Effective mass along ∇x from the ground state's density, in a face-centred cubic lattice with space group F23

In the infinite continuum, H = −∇² + (∇²√ρ)/√ρ has ground state √ρ, where

ρ = 1 + 0.5 C₁ − 0.5 C₂ + 0.06 C₃
C₁ = cos x cos y cos z
C₂ = sin x sin y sin z
C₃ = cos(4x + 2y) + cos(4x − 2y) + cyclic

For small k along ∇x the lowest band is φ|k|². Bound φ = m/m*, which is also a mean-field condensate's superfluid fraction at this density. “+ cyclic” adds the two images, under x → y → z → x, of all the terms before it in its sum.

Bounds are rounded outwards (lower ones down, upper ones up). Percentages come from the printed numbers.

For periodic u, the state √ρ exp(iκ(x + u)) has energy κ²J, where J = ⟨ρ|∇(x + u)|²⟩ is a mean over the cell. The best u is exact to order κ², so φ = min J. Subdividing the cell proves 0.13 ≤ ρ ≤ 1.87, so φ ≥ 0.13. By Cauchy–Schwarz, any conserved current also gives a lower bound. A uniform one gives φ ≥ 1/⟨1/ρ⟩ ≥ 0.91, and straight streamlines (Leggett) the mean of each line's harmonic mean, φ ≥ 0.92. At fixed x, ρ averages to 1, so no u(x) improves on φ ≤ 1.

Any u has a residual r = ∇·ρ∇(x + u), and correcting it would lower J by exactly ⟨r (−∇·ρ∇)⁻¹ r⟩. Replacing ρ there by its extremes puts the minimum between J − R/0.13 and J − R/1.87, where R = ⟨r (−∇²)⁻¹ r⟩. These 40 waves are needed, with −∇²f = tf:

wave | t | mean square
f₁ = cos x sin y sin z | 3 | 1/8
f₂ = sin x cos y cos z | 3 | 1/8
f₃ = sin 4x cos 2y | 20 | 1/4
f₄ = sin 2x cos 4z | 20 | 1/4
f₅ = sin 2x | 4 | 1/2
f₆ = sin 2x cos 2y | 8 | 1/4
f₇ = sin 2x cos 2z | 8 | 1/4
f₈ = sin 2y sin 2z | 8 | 1/4
f₉ = cos 3x sin y sin z | 11 | 1/8
f₁₀ = sin 3x cos y cos z | 11 | 1/8
f₁₁ = cos x sin 3y sin z | 11 | 1/8
f₁₂ = sin x cos 3y cos z | 11 | 1/8
f₁₃ = cos x sin y sin 3z | 11 | 1/8
f₁₄ = sin x cos y cos 3z | 11 | 1/8
f₁₅ = cos 2x sin 2y sin 2z | 12 | 1/8
f₁₆ = sin 2x cos 2y cos 2z | 12 | 1/8
f₁₇ = cos 3x sin 3y sin z | 19 | 1/8
f₁₈ = sin 3x cos 3y cos z | 19 | 1/8
f₁₉ = cos 3x sin y sin 3z | 19 | 1/8
f₂₀ = sin 3x cos y cos 3z | 19 | 1/8
f₂₁ = cos x sin 3y sin 3z | 19 | 1/8
f₂₂ = sin x cos 3y cos 3z | 19 | 1/8
f₂₃ = sin 4x cos 2y cos 2z | 24 | 1/8
f₂₄ = sin 2x cos 2y cos 4z | 24 | 1/8
f₂₅ = cos 5x sin y sin z | 27 | 1/8
f₂₆ = sin 5x cos y cos z | 27 | 1/8
f₂₇ = cos x sin 5y sin z | 27 | 1/8
f₂₈ = sin x cos 5y cos z | 27 | 1/8
f₂₉ = cos x sin y sin 5z | 27 | 1/8
f₃₀ = sin x cos y cos 5z | 27 | 1/8
f₃₁ = cos 5x sin 3y sin z | 35 | 1/8
f₃₂ = sin 5x cos 3y cos z | 35 | 1/8
f₃₃ = cos 3x sin y sin 5z | 35 | 1/8
f₃₄ = sin 3x cos y cos 5z | 35 | 1/8
f₃₅ = cos x sin 5y sin 3z | 35 | 1/8
f₃₆ = sin x cos 5y cos 3z | 35 | 1/8
f₃₇ = sin 6x cos 2y cos 4z | 56 | 1/8
f₃₈ = sin 4x cos 6y cos 2z | 56 | 1/8
f₃₉ = sin 8x | 64 | 1/2
f₄₀ = sin 8x cos 4y | 80 | 1/4

∇x·∇C₁ = −f₂, ∇x·∇C₂ = f₁ and ∇x·∇C₃ = −8 f₃ − 4 f₄. So u = 0 has r = −0.5 f₁ − 0.5 f₂ − 0.48 f₃ − 0.24 f₄ and R = 0.5²×(1/8)/3 + 0.5²×(1/8)/3 + 0.48²×(1/4)/20 + 0.24²×(1/4)/20 ≈ 0.02443, giving 0.812 ≤ φ ≤ 0.987, which gains nothing from below. Next vary u in f₁, f₂ and f₃.

−∇·(C₁∇f₁) = (1/2) f₈ + (3/4) f₁₅
−∇·(C₂∇f₁) = (1/4) f₅ − (1/2) f₆ − (1/2) f₇ + (3/4) f₁₆
−∇·(C₃∇f₁) = (3/2) f₉ − (3/2) f₁₁ + (3/2) f₁₃ + (1/2) f₁₇ − (1/2) f₁₉ − (1/2) f₂₁ − (5/2) f₂₅ − (5/2) f₂₇ + (5/2) f₂₉ + (9/2) f₃₁ + (9/2) f₃₃ + (9/2) f₃₅
−∇·(C₁∇f₂) = (1/4) f₅ + (1/2) f₆ + (1/2) f₇ + (3/4) f₁₆
−∇·(C₂∇f₂) = (1/2) f₈ − (3/4) f₁₅
−∇·(C₃∇f₂) = (3/2) f₁₀ − (3/2) f₁₂ + (3/2) f₁₄ − (1/2) f₁₈ + (1/2) f₂₀ + (1/2) f₂₂ + (5/2) f₂₆ + (5/2) f₂₈ − (5/2) f₃₀ + (9/2) f₃₂ + (9/2) f₃₄ + (9/2) f₃₆
−∇·(C₁∇f₃) = (7/2) f₁₀ + (9/2) f₁₈ + (11/2) f₂₆ + (13/2) f₃₂
−∇·(C₂∇f₃) = −(7/2) f₉ + (9/2) f₁₇ + (11/2) f₂₅ − (13/2) f₃₁
−∇·(C₃∇f₃) = 12 f₂₃ + 12 f₂₄ + 28 f₃₇ + 28 f₃₈ + 16 f₃₉ + 20 f₄₀

With coefficients c₁, c₂ and c₃, J = 1 + 0.125 c₁ + 0.125 c₂ + 0.24 c₃ + 0.375 c₁² + 0.375 c₂² + 5 c₃². Near its minimum, u = −0.17 f₁ − 0.17 f₂ − 0.02 f₃ has J ≈ 0.9764 and
r = 0.01 f₁ + 0.01 f₂ − 0.08 f₃ − 0.24 f₄ + 0.085 f₆ + 0.085 f₇ + 0.0503 f₉ + 0.0503 f₁₀ − 0.0153 f₁₁ − 0.0153 f₁₂ + 0.0153 f₁₃ + 0.0153 f₁₄ + 0.1275 f₁₅ − 0.0399 f₁₇ + 0.0399 f₁₈ − 0.0051 f₁₉ + 0.0051 f₂₀ − 0.0051 f₂₁ + 0.0051 f₂₂ + 0.0144 f₂₃ + 0.0144 f₂₄ − 0.0805 f₂₅ + 0.0805 f₂₆ − 0.0255 f₂₇ + 0.0255 f₂₈ + 0.0255 f₂₉ − 0.0255 f₃₀ + 0.1109 f₃₁ + 0.1109 f₃₂ + 0.0459 f₃₃ + 0.0459 f₃₄ + 0.0459 f₃₅ + 0.0459 f₃₆ + 0.0336 f₃₇ + 0.0336 f₃₈ + 0.0192 f₃₉ + 0.024 f₄₀.
Then R ≈ 0.00172 (its largest parts being 42% from f₄, 13% from f₆ and 13% from f₇), so 0.963 ≤ φ ≤ 0.976. The best u has the symmetry of ∇x·∇ρ, and all such waves up to a cutoff give:

symmetrized waves in u | J ≤ | φ ≥ | φ ≤ | width/(1 − φ) | time
27 with t ≤ 20 | 0.9748 | 0.9723 | 0.9746 | 9.0% | 1 ms
63 with t ≤ 36 | 0.97445 | 0.97406 | 0.97442 | 1.4% | 1 ms
150 with t ≤ 68 | 0.974389 | 0.974301 | 0.974383 | 0.32% | 7 ms
308 with t ≤ 108 | 0.9743733 | 0.9743641 | 0.9743727 | 0.034% | 17 ms

So 1.0263013 ≤ m*/m ≤ 1.0263104. Second order in ρ − 1 gives 1 − 0.02443, which is provably too high, by about 4.7% of 1 − φ.

Changing the modulation gives:

ρ | second order | certified φ
1 + 0.25 C₁ − 0.25 C₂ + 0.03 C₃ | 0.9939 | [0.9938, 0.9939]
1 − 0.5 C₂ + 0.06 C₃ | 0.9860 | [0.9853, 0.9854]
1 + 0.5 C₁ + 0.06 C₃ | 0.9860 | [0.9855, 0.9856]
1 + 0.5 C₁ − 0.5 C₂ | 0.9792 | [0.9785, 0.9786]